Ising model on the hcp lattice: how to share the energy among clusters

The infinite hcp lattice consists of the integer points (x, y, z) with x − y ≡ 0 mod 3 for even z and x − y ≡ 1 mod 3 for odd z, with metric R² = x² + xy + y² + 2z². Each site has a spin σ = ±1, and H = Σ J σᵢσⱼ, counting each pair once, with couplings labelled by symmetry class.

class | R² | example | pairs per site
1 | 3 | (0,0,0) to (1,1,0), Δz = 0 | 3
1′ | 3 | (0,0,0) to (1,0,1), Δz = ±1 | 3
3 | 8 | (0,0,0) to (0,0,2) | 1
4 | 9 | (0,0,0) to (2,1,1), Δz = ±1 | 6

Bound the ground-state energy per site, E₀, for (J₁, J₁′, J₃, J₄) = (4, 2, 1, 1), (8, −2, 1, −3) and (8, 6, 1, −1).

With spatial averages C = ⟨σᵢσⱼ⟩, the energy per site is E = 3J₁C₁ + 3J₁′C₁′ + J₃C₃ + 6J₄C₄. If a cluster's energy ε averages to E over its symmetry images, then E₀ ≥ min ε. Equal shares divide each coefficient by the number of such terms in the cluster. Optimized shares, from a linear program, move weight between terms that are congruent under the lattice's symmetries. Consistent marginals also allow differences of congruent products that are not in H, which average to zero too. Every bound is checked exactly on all states. The clusters need not be nested, and a site's letter also stands for its value.

sites | cluster | terms in C₁, C₁′, C₃, C₄ | states up to symmetry
5 | a (1,0,−1), b (1,1,0), c (2,2,0), d (0,3,0), e (1,0,1) | 3, 2, 1, 4 | 18
9 | a (0,0,0), b (1,1,0), c (−1,2,0), d (0,−1,1), e (2,1,1), f (−2,3,1), g (0,0,2), k (1,1,2), l (−1,2,2) | 6, 6, 3, 12 | 74
10 | a (0,0,0), b (1,1,0), c (−1,2,0), d (0,−1,1), e (1,0,1), f (−1,1,1), g (0,2,1), k (0,0,2), l (1,1,2), m (−1,2,2) | 11, 14, 3, 4 | 336
12 | a (1,0,−1), b (−1,1,−1), c (0,2,−1), d (2,−1,0), e (0,0,0), f (−2,1,0), g (1,1,0), k (−1,2,0), l (0,3,0), m (1,0,1), o (−1,1,1), p (0,2,1) | 15, 18, 3, 12 | 484

The 5-site cluster can be checked by hand. The table below lists its states up to symmetry and a flip of all spins, with their sums of the terms in C₁, C₁′, C₃, C₄, and their energies.
For (4, 2, 1, 1), equal shares for (C₁, C₁′, C₃, C₄) are (4, 3, 1, 3/2), which gives ε₁ ≥ −9. Adding −(4/3)cd + (2/3)(bc + bd), which averages to 0, gives ε₁′ ≥ −23/3.
For (8, −2, 1, −3), equal shares are (8, −3, 1, −9/2), which gives ε₂ ≥ −19. Adding 2cd − (bc + bd), which averages to 0, gives ε₂′ ≥ −15.
For (8, 6, 1, −1), equal shares are (8, 9, 1, −3/2), which gives ε₃ ≥ −31. Adding 2cd − (bc + bd), which averages to 0, gives ε₃′ ≥ −27.

abcde | sums of its terms | 2ε₁ | 3ε₁′ | 2ε₂ | ε₂′ | 2ε₃ | ε₃′
+++++ | 3, 2, 1, 4 | 50 | 75 | 2 | 1 | 74 | 37
++++− | 3, 0, −1, 0 | 22 | 33 | 46 | 23 | 46 | 23
+++−+ | −1, 2, 1, 0 | 6 | 13 | −26 | −15 | 22 | 9
+++−− | −1, 0, −1, 0 | −10 | −11 | −18 | −11 | −18 | −11
++−−+ | −1, 2, 1, −4 | −6 | −17 | 10 | 9 | 34 | 21
++−−− | −1, 0, −1, 0 | −10 | −23 | −18 | −5 | −18 | −5
+−+++ | −1, −2, 1, 4 | −6 | −17 | −38 | −15 | −62 | −27
+−+−+ | −1, −2, 1, 0 | −18 | −23 | −2 | −3 | −50 | −27
+−−−+ | 3, −2, 1, −4 | 2 | 3 | 98 | 49 | 26 | 13

For (4, 2, 1, 1), take σ = −1 only where x + y ≡ 0 mod 2 (4-site cell, B19 order). Its moments (C₁, C₁′, C₃, C₄) are (−1/3, −1/3, 1, −1/3), so E₀ ≤ −7. The table gives a lowest state of each cluster under equal shares, and its lower bounds. Gaps, in brackets, are relative to the ordering energy (a uniformly random configuration’s energy minus this one’s), 7. Consistent marginals gain nothing over optimized shares on these clusters. An entry “same” repeats the bound to its left.

sites | lowest state | equal | optimized
5 | +−+−+ | −9 (29%) | −23/3 (9.5%)
9 | ++−−−−+−+ | −25/3 (19%) | same
10 | +−−+−−++−− | −871/77 (62%) | −7
12 | ++−+−−−+−+−+ | −7 | same

So E₀ = −7. On 5 sites equal shares pick +−+−+, which, averaged over the cluster's symmetries, gives ⟨bc⟩ = 0 but ⟨cd⟩ = −1, although these are congruent.

For (8, −2, 1, −3), take σ = −1 only where x + y + z ≡ 0 mod 2 (4-site cell). Its moments are (−1/3, 1/3, 1, 1/3), so E₀ ≤ −15. Gaps, in brackets, are relative to the ordering energy, 15. Consistent marginals gain nothing over optimized shares on these clusters.

sites | lowest state | equal | optimized
5 | +−+++ | −19 (27%) | −15
9 | ++−++++−+ | −49/3 (8.9%) | same
10 | +−−−++−+−− | −2215/77 (92%) | −15
12 | ++−+++−−+++− | −15 | same

So E₀ = −15.

For (8, 6, 1, −1), take σ = −1 only where y + 2z ≡ 0, 1 mod 4 (8-site cell). Its moments are (−1/3, −1/3, 1, 1/3), so E₀ ≤ −15. Gaps, in brackets, are relative to the ordering energy, 15. Consistent marginals gain nothing over optimized shares on these clusters.

sites | lowest state | equal | optimized
5 | +−+++ | −31 (107%) | −27 (80%)
9 | ++−−−+++− | −27 (80%) | same
10 | +−−−+−++−− | −1483/77 (28%) | −15
12 | ++−+−−−++++− | −15 | same

So E₀ = −15.

The linear programs for the two largest clusters took 0.2 s on 10 sites and 0.1 s on 12 sites.